Ground-state positivity for six Pauli strings on four qubits

Each site has a spin ½ with Pauli matrices X, Y, Z, and a string is a product of these. Without a trial state, bound ⟨O⟩ from below in every ground state, for
  (a) H = −2Z₁ − 2Z₁Y₂ + 2Z₂Z₃ − 3Y₁Z₂X₃ + 3Z₁Z₂Z₄ + 3X₁Z₃Z₄
    O = Y₁Z₂X₃
  (b) H = 2Z₁ − Z₁Y₂ + Z₂Z₃ + Y₁Z₂X₃ + Z₁Z₂Z₄ − X₁Z₃Z₄
    O = −Y₁Z₂X₃
  (c) H = −Z₁ − Z₁Y₂ − 2Z₂Z₃ − Y₁Z₂X₃ − Z₁Z₂Z₄ + 2X₁Z₃Z₄
    O = Z₂Z₃

Lower bounds are rounded down. Percentages come from the rounded numbers as printed.

(a) No operator A can lower a ground state's energy E₀, so ⟨A†[H, A]⟩ = ⟨A†(H − E₀)A⟩ ≥ 0. Write Re for the Hermitian part. Squares have nonnegative means in any state. Take
  A₁ = 5Z₃ − 2iY₁Z₂Y₃
    [H, A₁] = 8X₁Z₂Y₃ − 8Y₁X₃ + 30iY₁Z₂Y₃ − 12Z₃ − 12X₁Y₃Z₄
    Re(A₁†[H, A₁]) = −120 + 16Z₁ − 16Z₂Z₃ + 174Y₁Z₂X₃ − 24Z₁Z₂Z₄
  A₂ = 1 − 2Z₁ − iX₁Z₂X₃ − Z₂Z₄
    A₂†A₂ = 7 − 4Y₁Z₂X₃ − 4Z₁ + 4Z₁Z₂Z₄ − 2Z₂Z₄
Let W = 2Re(A₁†[H, A₁]) + 7A₂†A₂, and compare it with O term by term:
operator | coefficient in W | in 320·O
Y₁Z₂X₃ | 2·174 + 7·(−4) = 320 | 320
Z₁ | 2·16 + 7·(−4) = 4 | 0
Z₂Z₃ | 2·(−16) = −32 | 0
Z₁Z₂Z₄ | 2·(−24) + 7·4 = −20 | 0
Z₂Z₄ | 7·(−2) = −14 | 0
1 | 2·(−120) + 7·7 = −191 | 0
So 320·O = W + 191 − 4Z₁ + 32Z₂Z₃ + 20Z₁Z₂Z₄ + 14Z₂Z₄. As ⟨W⟩ ≥ 0 and no string's mean exceeds 1 in size, ⟨O⟩ ≥ (191 − 4 − 32 − 20 − 14)/320 = 121/320 ≥ 0.3781.

Numerically (uncertified) the least mean is 0.587, of which the bound proves 64%.

(b) Take
  A₁ = 4Z₃ + iY₁Z₂Y₃
    [H, A₁] = 4X₁Z₂Y₃ + 2Y₁X₃ − 8iY₁Z₂Y₃ − 2Z₃ + 2X₁Y₃Z₄
    Re(A₁†[H, A₁]) = −16 − 4Z₁ − 2Z₂Z₃ − 34Y₁Z₂X₃ − 2Z₁Z₂Z₄
  A₂ = 3 + Y₁Z₂X₃ + 2Z₁ + Z₁Z₂Z₄
    A₂² = 15 + 6Y₁Z₂X₃ + 12Z₁ + 6Z₁Z₂Z₄ + 4Z₂Z₄
Let W = 3Re(A₁†[H, A₁]) + A₂²:
operator | in W | in 96·O
Y₁Z₂X₃ | 3·(−34) + 6 = −96 | −96
Z₁ | 3·(−4) + 12 = 0 | 0
Z₂Z₃ | 3·(−2) = −6 | 0
Z₁Z₂Z₄ | 3·(−2) + 6 = 0 | 0
Z₂Z₄ | 4 | 0
1 | 3·(−16) + 15 = −33 | 0
So 96·O = W + 33 + 6Z₂Z₃ − 4Z₂Z₄. Thus ⟨O⟩ ≥ (33 − 6 − 4)/96 = 23/96 ≥ 0.2395.

Numerically the least mean is 0.323, of which the bound proves 74%.

(c) A commutator with H has mean 0 in any eigenstate. Take
  A₁ = 5X₂ + 8iY₂Z₃ − 2iZ₁Y₂Z₄
    [H, A₁] = 10iZ₁Z₂ − 20iY₂Z₃ − 28X₂ − 8Z₁X₂Z₃Z₄ − 10iY₁Y₂X₃ − 10iZ₁Y₂Z₄ − 8Y₁Y₂Z₃
    Re(A₁†[H, A₁]) = −280 + 50Z₁Y₂ + 308Z₂Z₃ − 80Z₁Z₃Z₄ + 50Y₁Z₂X₃ + 58Z₁Z₂Z₄ − 16X₁Z₃Z₄
  A₂ = X₃ + iZ₂Y₃ + 2Z₁Y₂X₃
    [H, A₂] = 2Z₁X₂Y₃ − 4X₃ − 4iZ₂Y₃ + 2Y₁Z₃ + 4iX₂X₃Z₄ + 4iX₁Y₃Z₄ + 4X₁Z₂X₃Z₄
    Re(A₂†[H, A₂]) = −8 − 6Z₁Y₂ + 2Y₁Z₂X₃ + 8Z₁Z₂Z₄ − 8X₁Z₃Z₄ + 8X₁Z₂Z₄ − 4X₁Y₂Y₃ + 4Y₂Z₃Z₄ − 8Y₁X₂Z₄ + 12Z₂Z₃
  A₃ = 10 − 6Z₂Z₃ − 5Z₁Y₂ − 5Z₁Z₂Z₄ + 4X₁Z₃Z₄ + 5Z₁Z₃Z₄
    A₃² = 227 − 170Z₂Z₃ − 100Z₁Y₂ − 160Z₁Z₂Z₄ + 80X₁Z₃Z₄ + 160Z₁Z₃Z₄ − 48X₁Z₂Z₄ − 50Y₂Z₃Z₄
  i[H, Z₁X₂Z₃]/2 = −Z₂Z₃ + 2Z₁Y₂ + X₁Y₂Y₃ + Y₂Z₃Z₄ + 2Y₁X₂Z₄, whose mean is 0
Let W = 2Re(A₁†[H, A₁]) + 6Re(A₂†[H, A₂]) + A₃² + 24(i[H, Z₁X₂Z₃]/2):
operator | in W | in 494·O
Z₂Z₃ | 2·308 + 6·12 − 170 + 24·(−1) = 494 | 494
Z₁Y₂ | 2·50 + 6·(−6) − 100 + 24·2 = 12 | 0
Z₁Z₃Z₄ | 2·(−80) + 160 = 0 | 0
Y₁Z₂X₃ | 2·50 + 6·2 = 112 | 0
Z₁Z₂Z₄ | 2·58 + 6·8 − 160 = 4 | 0
X₁Z₃Z₄ | 2·(−16) + 6·(−8) + 80 = 0 | 0
X₁Z₂Z₄ | 6·8 − 48 = 0 | 0
X₁Y₂Y₃ | 6·(−4) + 24 = 0 | 0
Y₂Z₃Z₄ | 6·4 − 50 + 24 = −2 | 0
Y₁X₂Z₄ | 6·(−8) + 24·2 = 0 | 0
1 | 2·(−280) + 6·(−8) + 227 = −381 | 0
So 494·O = W + 381 − 12Z₁Y₂ − 112Y₁Z₂X₃ − 4Z₁Z₂Z₄ + 2Y₂Z₃Z₄. Thus ⟨O⟩ ≥ (381 − 12 − 112 − 4 − 2)/494 = 251/494 ≥ 0.5080.

Numerically the least mean is 0.897, of which the bound proves 57%.